A contact force in a quadratic-plus-cubic potential

A particle on the line has H = −d²/dx² − (1/2)δ(x) + V with V = |x|³ − x²/4 (ħ²/2m = 1). Enclose its lowest energy E₀.

Bounds are rounded outwards (lower ones down, upper ones up). Gaps and percentages come from the rounded numbers as printed.

The ground state is even, so work on x > 0. The energy is ∫(ψ′² + Vψ²) − (1/4)ψ(0)². Completing the square with any W gives ∫((ψ′ + Wψ)² + Uψ²), with U = V + W′ − W², plus a boundary term. The boundary term is (W(0) − 1/4)ψ(0)², so W(0) = 1/4 gives E₀ ≥ inf U.

For W = 1/4, U = x³ − x²/4 − 1/16, and
  U + 1/8 = x³ − x²/4 + 1/16 = (x − 1/2)²(x + 1/4) + x²/2 ≥ 0
so E₀ ≥ −1/8 = −0.125.

With W = 1/4 + ax, inf U is largest near a = 0.713. For W = 1/4 + 2x/3, U = x³ − x²/4 + 2/3 − (4x²/9 + x/3 + 1/16), and
  U − 11/30 = x³ − 25x²/36 − x/3 + 19/80 = (x − 2/3)²(x + 13/76) + (80/171)(x − 47/80)² ≥ 0
so E₀ ≥ 11/30 > 0.366.

Upper bound. In this form of the energy a trial state needs no condition at 0. Take ψ = (1 + 2x)φ with φ = e^(−2x), so that ψ′/φ = −4x. Averaging over the normalized φ², ⟨xⁿ⁺¹⟩/⟨xⁿ⟩ = (n + 1)/4, so ⟨x⟩ = 1/4, ⟨x²⟩ = 1/8, ⟨x⁴⟩ = 3/32 and ⟨x⁵⟩ = 15/128. Then
  norm = ⟨4x² + 4x + 1⟩ = 1/2 + 1 + 1 = 5/2
  kinetic = ⟨16x²⟩ = 2
  potential = ⟨4x⁵ + 3x⁴ − x²/4⟩ = 15/32 + 9/32 − 1/32 = 23/32
Also ψ(0)²/∫φ² = 4, so E₀ ≤ (2 + 23/32 − 1)/(5/2) = 11/16 < 0.688.

So 0.366 ≤ E₀ ≤ 0.688, a gap of 48% of the height above the sum of min V and the bare contact level (0.665). Numerically (uncertified) E₀ ≈ 0.5999. On the same scale the lower bounds −0.125 and 0.366 miss it by 109% and 35%, and the upper by 13%.